Ground state of 11 particles with the Yukawa repulsion exp(−3r)/r in a hard-walled disc

11 identical classical particles are confined to the disc ρ ≤ 1 in 2 dimensions. Each of the 55 pairs adds v = exp(−3r)/r, with r the straight-line distance. Enclose the lowest energy E₀ over all configurations.

Bounds, including the cost of any other n, are rounded outwards (lower ones down, upper ones up). Gaps come from the printed bounds, and shares of the gap are rounded so that they add up.

The tangent in r² at r = 1.48 gives v ≥ 0.029649 − 0.0098973r² (rounded outwards). All points lie in a ball of squared radius 1, so Σ_pairs r² ≤ 121, and E₀ ≥ 0.43. A regular 11-gon at ρ = 1 has the distances 0.563, 1.081, 1.511, 1.819, 1.98. Unrounded, they give v = 0.32734, 0.036081, 0.0071004, 0.0023432, 0.0013310, so E₀ ≤ 4.117.

The best of 600 numerical descents (one mirror line), with its particles grouped by ρ, and with distances and energies from the unrounded positions:
particles | ρ | azimuths φ (°) | nearest r | Σv within
2 | 0.315 | 31 211 | 0.631 | 0.23895
9 | 1 | 0 41 82 121 160 200 242 281 320 | 0.67 to 0.69 | 1.88409
Pairs between rows add 1.20864. The total, verified and rounded up, gives E₀ ≤ 3.3317.

Let K(x, x′) = Σ_m K_m(ρ, ρ′) cos m(φ − φ′). If each K_m is a positive semidefinite form in a few functions of ρ, then Σ_ij K, with i = j included, is a sum of squares. Subtracting it and sharing the one-body terms among the pairs gives E₀ ≥ 55 min [v − 2K(x, x′) + W(x) + W(x′)] with W = −K(x, x)/10. With functions adapted to the trial configuration above, a semidefinite program picks K at sampled positions, and the minimum is then bounded rigorously on small cells that cover all positions. Its dual, the relaxed optimum, is a pair distribution that no configuration need have. The table gives its (uncertified) particle count and mean ρ in zones cut midway between the rows above, omitting zones with under 0.01 and merging neighbours whose means nearly coincide. Gaps are relative to 11a|v′(a)| = 6.64, with a = 0.669 the median nearest distance.
functions for m = 0, 1, … | relaxed optimum | lower bound | gap | seconds
3 1 1 | 11 at 1 | 1.17 | 33% | 6.6
4 2 1 1 1 | 1 at ≈0, 10 at 1 | 2.595 | 11% | 6.7
5 3 2 2 2 1 1 1 | 1.52 at 0.22, 9.48 at 1 | 3.3069 | 0.37% | 8.6
6 4 4 4 3 3 2 2 1 1 1 1 | 1.82 at 0.29, 9.18 at 1 | 3.3228 | 0.13% | 12
8 6 6 5 5 4 4 4 3 3 2 2 2 1 1 1 1 | 1.94 at 0.31, 9.06 at 1 | 3.3258 | 0.089% | 14

A harmonic costs nothing on a thin ring where its own sum vanishes. On the trial's largest row, the unrounded angles give Σ_ij cos m(φ − φ′) = 2×10⁻⁵, 0.02, 9×10⁻⁵, 0.001, 0.004, 0.0003, 0.28, 0.001, 80.02, 0.002, 0.73, 0.002, 0.01, 0.04 for m = 1 to 14. Of the best kernel's gap of 0.0059 (with shares from unrounded values), 63% is the trial's Σ_ij K, led by m = 2 (34%), m = 7 (20%) and m = 11 (3%). Passing from sampled positions to whole cells loses 19%, and the rest is pairs above the minimum.

The number n of particles with ρ < 0.65625 is 2 in the trial and 1.94 in the best kernel's relaxed optimum. Once n is fixed, pairs with two, one or no particles there can have separate minima. For n = 2 a new kernel gives 1 × 0.055114 + 18 × 0.0667376 + 36 × 0.0575008 ≥ 3.3264. One more kernel is made for n = 0 to 1 together and one for n = 3 to 11 together (31 s in all), and each n takes the best bound from any kernel, the earlier ones included:
n | E, at least
0 | 3.9775
1 | 3.3527
2 | 3.3264
3 | 3.5978
4 | 3.9189
5 to 11 | 4.2196
Every ground state thus has n = 2, and any other n costs at least 0.021 more. In all, 3.3264 ≤ E₀ ≤ 3.3317, a gap of 0.080% against the tangent's 44%.